The mixture A₂B in a three-dimensional trap, with Gaussian forces

Two bosons A of mass 1 and one particle B of mass 1 move in ℝ³, each with p²/2m + ½mx² (ħ = ω = 1). A pair at distance r has V = 2 exp(−r²) for AA and V = −2 exp(−r²) for AB. E is the ground-state energy.

Bounds, including those on the pairs' levels, are rounded outwards (lower ones down, upper ones up). The gap and percentages come from the printed numbers.

The total mass is 2 + 1 = 3. Post's identity makes H − 3/2 a sum of pair terms ½wp² + ½kr² + V, with k = mm′/3 and w = (m + m′)²/(3mm′). Bazley's projection certifies their levels.
pair | number | k | w | √(wk) | first order | level ≥
AA | 1 | 1/3 | 4/3 | 0.66667 | 1.0000 + 0.3849 | 1.2950
AB | 2 | 1/3 | 4/3 | 0.66667 | 1.0000 − 0.3849 | 0.4971
So E ≥ 1.5 + 1.2950 + 2 × 0.4971 = 3.7892.

The internal kinetic energy of A₂ can be reshared, since any normalized mix of pᵢ − P/N, pⱼ − P′/N′ and two species' relative momentum is conjugate to r, with P and P′ their total momenta. A share s from N bosons of total mass M gives like pairs w = 4s/M, and n unlike pairs √w = Σ√(s(N − 1)²/Mn) + √((M + M′)²/3MM′n). A gives 0.31 (was 2/3) to AA and 0.69 (was 1/3) to AB (0.22 s to optimize).
pair | w, rounded down | √(wk) | first order | level ≥
AA | 0.31 × 2 ≥ 0.62000 | 0.4546 | 0.6819 + 0.5503 | 1.0560
AB | [√(0.69 × 1/4) + √(3/4)]² ≥ 1.6418 | 0.7398 | 1.1097 − 0.3462 | 0.6672
Now E ≥ 1.5 + 1.0560 + 2 × 0.6672 = 3.8904.

From above take exp(−½Σar²), with a = 0.23 for AA and 0.49 for AB. A pair has ⟨r²⟩ = (3/2)R and ⟨exp(−r²)⟩ = (1 + R)^(−3/2), where R is its resistance in a network of conductances a. Modes within A have stiffness 2 × 0.23 + 1 × 0.49 = 0.95. Energies are rounded up.
pair | R | (3/4)a(1/m + 1/m′) | (3/4)kR | ⟨V⟩ | all such pairs
AA | 2/0.95 ≈ 2.1053 | 0.3450 | 0.5264 | 0.3655 | 1.2369
AB | (1/2)/0.95 + 1/0.9800 ≈ 1.5467 | 0.7350 | 0.3867 | −0.4921 | 1.2592
With the centre of mass, E ≤ 3.9961.

So 3.8904 ≤ E ≤ 3.9961. The gap 0.1057 is 7.8% of the trial state's Σ|⟨V⟩| = 1.35, and resharing closed 49% of Post's. Gaussians of the unrounded widths overshoot the reshared levels by totals of 0.0568 for AA and 0.0470 for AB, leaving 0.0019 for the trial state's extra kinetic energy and rounding. Attraction wins, as E is below the free 4.5.

Changing only AB gives:
V for AB | A's share to AB | Post | reshared | upper
2 exp(−r²) | 0.33 | 5.385 | 5.384 | 5.480
−exp(−r²) | 0.57 | 4.353 | 4.392 | 4.453
−4 exp(−r²) | 0.84 | 2.292 | 2.615 | 2.843